A quantum dot of 23 unit cubes in four layers

Layer 1:
· A B · ·
· C D · ·
· · E · ·
· · · · ·

Layer 2:
· F G · ·
· H I J ·
K L M · ·
· N O · ·

Layer 3:
· P · · ·
· Q R S T
· U V · ·
· · · · ·

Layer 4:
· · · · ·
· W · · ·
· · · · ·
· · · · ·

Layers are stacked along z, with x to the right and y up the page. Bound the lowest eigenvalue λ of the continuum −∇² in the union of A to W, with ψ = 0 on its surface. How much does λ rise when one cube is removed?

Bounds, including those on each rise, are rounded outwards (lower ones down, upper ones up). Gaps and rises come from the printed bounds.

Enlarging the dot lowers λ, so the enclosing 5×4×4 box gives λ ≥ π²(1/25 + 1/16 + 1/16) ≥ 1.628. The ball of the same volume 23, with a radius just under 1.7642, lies lower too (Faber–Krahn), so λ ≥ π²/1.7642² ≥ 3.171. Along a wall-to-wall chord of length ℓ, the kinetic energy is at least π²/ℓ² per unit probability. Summed over the axis-parallel chords through a point, 1/ℓ² is 1/16 + 1/16 + 1/9 = 17/72 in H and Q; 1/16 + 1/9 + 1/9 = 41/144 in I and M; 1/16 + 1/9 + 1/4 = 61/144 in F, L and R; 1/9 + 1/9 + 1/4 = 17/36 in D; 1/16 + 1/4 + 1/4 = 9/16 in C and G; 1/9 + 1/4 + 1/4 = 11/18 in A, B, U and V; and no less in E, J, K, N, O, P, S, T and W. So λ ≥ 17π²/72 ≥ 2.330.

A plane section, which costs at least its own lowest level (certified separately), can replace two of the chords. Each cube then pays for its section and for the chord normal to it.

normal | sections and their lower bounds | a cheapest cube | λ ≥
x | ACFHLNPQUW 2.54; BDEGIMORV 2.57; JS 12.33; K, T 19.73 | Q: 2.54 + π²/16 | 3.15
y | CDHIJQRSTW 2.65; EKLMUV 4.47; ABFGP 4.69; NO 12.33 | H: 2.65 + π²/16 | 3.26
z | FGHIJKLMNO 2.72; PQRSTUV 4.47; ABCDE 4.69; W 19.73 | H: 2.72 + π²/16 | 3.33

The inscribed 2×2×2 box ABCDFGHI gives λ ≤ 3π²/4 ≤ 7.403. A better trial state mixes the normalized ground states of four boxes, each extended by zero: u₁ on ABCDFGHI (2×2×2, level 7.403), u₂ on HILMQRUV (2×2×2, level 7.403), u₃ on BDEGIM (1×3×2, level 13.44) and u₄ on HIJQRS (3×1×2, level 13.44). Where they overlap, (∫uᵢuⱼ, ∫∇uᵢ·∇uⱼ) is (0.101, −0.250) for u₁u₂; (0.486, 2.94) for u₁u₃ and u₂u₄; (0.154, 0.170) for u₁u₄ and u₂u₃; (0.163, −0.0447) for u₃u₄. These are rounded to the safe side, and ψ = 5u₁ + 5u₂ + u₃ + u₄ has ∫ψ² ≥ 70.176 and ∫|∇ψ|² ≤ 446.6406, so λ ≤ 6.365.

Hersch's method gives each shared face its own number p, and adds p∫ψ² over that face to the energy on one side and −p∫ψ² on the other, which changes nothing in total. Each cube then separates into intervals with these Robin coefficients at their ends (∞ at walls), and λ is at least the lowest cube's level. The table gives each interval's two coefficients and its ground state, with rounded constants and coordinates measured within the cube, and adds up the exact levels, each rounded down.

cube | x ends: ground state | y | z | level ≥
A | (∞, −0.1): sin(1.50x) | (−0.6, ∞): sin(1.05(1−y)) | (∞, −0.4): sin(1.26z) | 2.26 + 1.10 + 1.59 = 4.95
B | (0.1, ∞): sin(1.63(1−x)) | (−0.4, ∞): sin(1.26(1−y)) | (∞, −0.8): sin(0.759z) | 2.66 + 1.59 + 0.57 = 4.82
C | (∞, −0.5): sin(1.17x) | (∞, 0.6): sin(1.88y) | (∞, −1): z | 1.35 + 3.53 = 4.88
D | (0.5, ∞): sin(1.84(1−x)) | (1.5, 0.4): cos(1.21y − 0.89) | (∞, −1): z | 3.37 + 1.46 = 4.83
E | (∞, ∞): sin(πx) | (∞, −1.5): sinh(1.29y) | (∞, −1.9): sinh(1.80z) | 9.86 − 1.66 − 3.24 = 4.96
F | (∞, 0.2): sin(1.69x) | (−0.8, ∞): sin(0.759(1−y)) | (0.4, 1.5): cos(1.21z − 0.32) | 2.85 + 0.57 + 1.46 = 4.88
G | (−0.2, ∞): sin(1.43(1−x)) | (−1.3, ∞): sinh(0.978(1−y)) | (0.8, ∞): sin(1.96(1−z)) | 2.05 − 0.96 + 3.83 = 4.92
H | (∞, −0.1): sin(1.50x) | (0.5, 0.8): cos(1.08y − 0.44) | (1, 0.7): cos(1.21z − 0.69) | 2.26 + 1.15 + 1.47 = 4.88
I | (0.1, 3): sin(1.25(1−x) + 0.40) | (0.8, 1.3): cos(1.32y − 0.54) | (1, 0.8): cos(1.25z − 0.68) | 1.57 + 1.74 + 1.55 = 4.86
J | (−3, ∞): sinh(2.98(1−x)) | (∞, ∞): sin(πy) | (∞, 1): sin(2.03z) | −8.91 + 9.86 + 4.11 = 5.06
K | (∞, −3.8): sinh(3.80x) | (∞, ∞): sin(πy) | (∞, ∞): sin(πz) | −14.42 + 9.86 + 9.86 = 5.30
L | (3.8, −0.5): sin(0.807x + 0.21) | (2.7, −0.5): sin(0.695y + 0.25) | (∞, 0.8): sin(1.96z) | 0.65 + 0.48 + 3.83 = 4.96
M | (0.5, ∞): sin(1.84(1−x)) | (2.7, −0.8): sinh(0.400y + 0.15) | (1.9, 0.4): cos(1.28z − 0.98) | 3.37 − 0.16 + 1.63 = 4.84
N | (∞, 0): sin(πx/2) | (∞, −2.7): sinh(2.67y) | (∞, ∞): sin(πz) | 2.46 − 7.16 + 9.86 = 5.16
O | (0, ∞): cos(πx/2) | (∞, −2.7): sinh(2.67y) | (∞, ∞): sin(πz) | 2.46 − 7.16 + 9.86 = 5.16
P | (∞, ∞): sin(πx) | (−1.9, ∞): sinh(1.80(1−y)) | (−1.5, ∞): sinh(1.29(1−z)) | 9.86 − 3.24 − 1.66 = 4.96
Q | (∞, 0.4): sin(1.79x) | (0.3, 1.9): sin(1.23(1−y) + 0.58) | (−0.7, 3.8): sin(0.463(1−z) + 0.12) | 3.20 + 1.52 + 0.21 = 4.93
R | (−0.4, 2.2): sin(0.753(1−x) + 0.33) | (0.7, ∞): sin(1.92(1−y)) | (−0.8, ∞): sin(0.759(1−z)) | 0.56 + 3.68 + 0.57 = 4.81
S | (−2.2, 3.8): sinh(2.19(1−x) + 0.65) | (∞, ∞): sin(πy) | (−1, ∞): (1−z) | −4.78 + 9.86 = 5.08
T | (−3.8, ∞): sinh(3.80(1−x)) | (∞, ∞): sin(πy) | (∞, ∞): sin(πz) | −14.42 + 9.86 + 9.86 = 5.30
U | (∞, 0): sin(πx/2) | (∞, −0.3): sin(1.35y) | (−0.8, ∞): sin(0.759(1−z)) | 2.46 + 1.82 + 0.57 = 4.85
V | (0, ∞): cos(πx/2) | (∞, −0.7): sin(0.921y) | (−0.4, ∞): sin(1.26(1−z)) | 2.46 + 0.84 + 1.59 = 4.89
W | (∞, ∞): sin(πx) | (∞, ∞): sin(πy) | (−3.8, ∞): sinh(3.80(1−z)) | 9.86 + 9.86 − 14.42 = 5.30

Hence λ ≥ 4.81, set by R, which beats the planes' 3.33. Subdividing tightens this. Each row below uses the optimal p on its grid for the lower bound, and Rayleigh–Ritz with piecewise triquadratic functions for the upper one. Graded parts grow as 1:3:5 from both ends.

parts per side | numbers p | functions | lower | upper | gap/upper | time
1 | 36 | 77 | 4.89 | 5.59 | 13% | 10 ms
2 equal | 420 | 995 | 5.08 | 5.48 | 7.3% | 90 ms
4 equal | 3888 | 9767 | 5.24 | 5.44 | 3.7% | 1.6 s
4 graded | 3888 | 9767 | 5.29 | 5.43 | 2.6% | 1.6 s
6 graded | 13716 | 35147 | 5.347 | 5.417 | 1.3% | 15 s

Removing a cube can only raise λ. The same method encloses the new level, here for seven of the cubes, favouring the well-occupied ones, beside the (uncertified) probability that each held before. Rises are measured from [5.347, 5.417].

removed | probability | lower | upper | rise
F | 4.7% | 5.97 | 6.14 | 10% to 15%
H | 18% | 8.44 | 8.82 | 55% to 65%
I | 23% | 8.89 | 9.24 | 64% to 73%
M | 8.2% | 6.42 | 6.56 | 18% to 23%
Q, which cuts off W | 6.5% | 6.26 | 6.43 | 15% to 21%
R | 6.4% | 6.33 | 6.47 | 16% to 22%
V | 3.8% | 5.93 | 6.09 | 9.4% to 14%